A strict-correlation bound on the ground state of three electrons hopping on 9 sites of a body-centred cubic lattice

A finite lattice model has three spin-polarized electrons, at most one per site. With coordinates in units of 1/√3, the sites are A (4,0,0), B (3,1,1), C (1,3,1), D (0,0,2), E (0,2,2), F (2,2,2), G (1,1,3), H (2,2,4), J (3,1,5). The Coulomb pair energy 60/r is rounded to w = 60, 52, 37, 31, 30, 26, 24, 23, 21, 20 at squared distances r² = 1, 4/3, 8/3, 11/3, 4, 16/3, 19/3, 20/3, 8, 9. A neutralizing background, −(1/3)Σ_j w_ij, gives the rounded site energies v = A −74, B −104, C −100, D −96, E −112, F −127, G −125, H −107, J −81. With n_i counting the particles on site i, the Hamiltonian is Ĥ = T + Σ v_i n_i + W, where W is the total repulsion and T hops with amplitude −t = −3 along the bonds AB, BF, CE, CF, DG, EG, FG, GH, HJ. E₀ is its lowest eigenvalue.

Bounds are rounded outwards (lower ones down, upper ones up). Gaps come from the printed numbers.

The pair energies are
   B  C  D  E  F  G  H  J
A 60 24 23 21 30 24 21 20
B    37 31 31 60 37 31 26
C       31 60 60 37 31 21
D          52 37 60 30 24
E             52 60 37 24
F                60 52 31
G                   60 37
H                      60

Upper bounds. Without hopping, the best configuration (list of occupied sites) is BEH, with repulsion 31 + 31 + 37 = 99 and site energy −323, so E₀ ≤ −224. A trial vector from diagonalizing 84 states gives E₀ ≤ −228.44, with ⟨n⟩ = A 0.07, B 0.90, C 0.09, D 0.004, E 0.87, F 0.03, G 0.13, H 0.81, J 0.09 (rounding makes them total 2.99). Gaps are relative to the 4.44 that hopping gains.

Lower bounds. For any potential u, Ĥ = (T + Σ (v_i + u_i) n_i) + (W − Σ u_i n_i). The first part describes free fermions, and is at least the sum of its lowest filled levels, which are rounded down here. The second is classical, and is at least its minimum over the 84 configurations.
1. Take u = 0. The filled levels sum to −130.05 − 124.08 − 112.15 = −366.28. The classical minimum is 65, at ACJ (tied with AEJ). So E₀ ≥ −301.28 (gap 1641%).
2. Take u = −v, which leaves bare hopping. The filled levels sum to −7.28 − 4.09 − 3.00 = −14.37. The classical minimum is 99 − 323 = −224, at BEH. So E₀ ≥ −238.37 (gap 224%).
3. Take the mean field of the trial occupations, Σ_{j≠i} w_ij ⟨n_j⟩, rounded and shifted: u = (28, 0, 52, 44, 7, 91, 75, 10, 33). The filled levels sum to −105.33 − 104.29 − 97.37 = −306.99. The classical minimum is 114 − 194 = −80, at AFG. So E₀ ≥ −386.99 (gap 3571%).
4. Maximize over u, which is Kohn–Sham theory with the strictly correlated functional, and round: u = (0, 26, 26, 21, 35, 55, 52, 31, 9). The filled levels sum to −81.81 − 80.08 − 78.24 = −240.13. The classical minimum is 85 − 78 = 7, at ACG (tied with AFG, BCG, BEH and DFJ). So E₀ ≥ −233.13 (gap 106%).

Before u is rounded, mixtures of the free ground states and of the classical minima share one density, A 0.16, B 0.73, C 0.26, D 0.11, E 0.59, F 0.16, G 0.31, H 0.59, J 0.11 (uncertified; rounding makes them total 3.02). The determinant of the filled levels is itself a trial state, with energy at most −223.8. The gap of 4.69 has two sources: the trial vector lies 2.28 above step 4's sum of levels and 2.41 above its classical minimum. Eight of the vector's likeliest configurations are
configuration | repulsion W | Σu | W − Σu above its minimum | probability
BEH | 31 + 31 + 37 = 99 | 92 | 0 | 0.663
BEJ | 31 + 26 + 24 = 81 | 70 | 4 | 0.071
BEG | 31 + 37 + 60 = 128 | 113 | 8 | 0.049
AEH | 21 + 21 + 37 = 79 | 66 | 6 | 0.049
BCH | 37 + 31 + 31 = 99 | 83 | 9 | 0.047
BCG | 37 + 37 + 37 = 111 | 104 | 0 | 0.030
BGH | 37 + 31 + 60 = 128 | 109 | 12 | 0.024
EFH | 52 + 37 + 52 = 141 | 121 | 13 | 0.017

Changing the hopping, with u optimized anew and each gap relative to that hopping's gain:
t | E₀ ≥, with u = 0 | E₀ ≥, best u | E₀ ≤ | gap
1 | −299.3 | −225.48 | −224.51 | 190%
3 | −301.3 | −233.13 | −228.44 | 106%
10 | −320.1 | −265.35 | −256.30 | 28%
30 | −402.7 | −359.88 | −349.79 | 8.0%
100 | −730.2 | −693.91 | −683.80 | 2.2%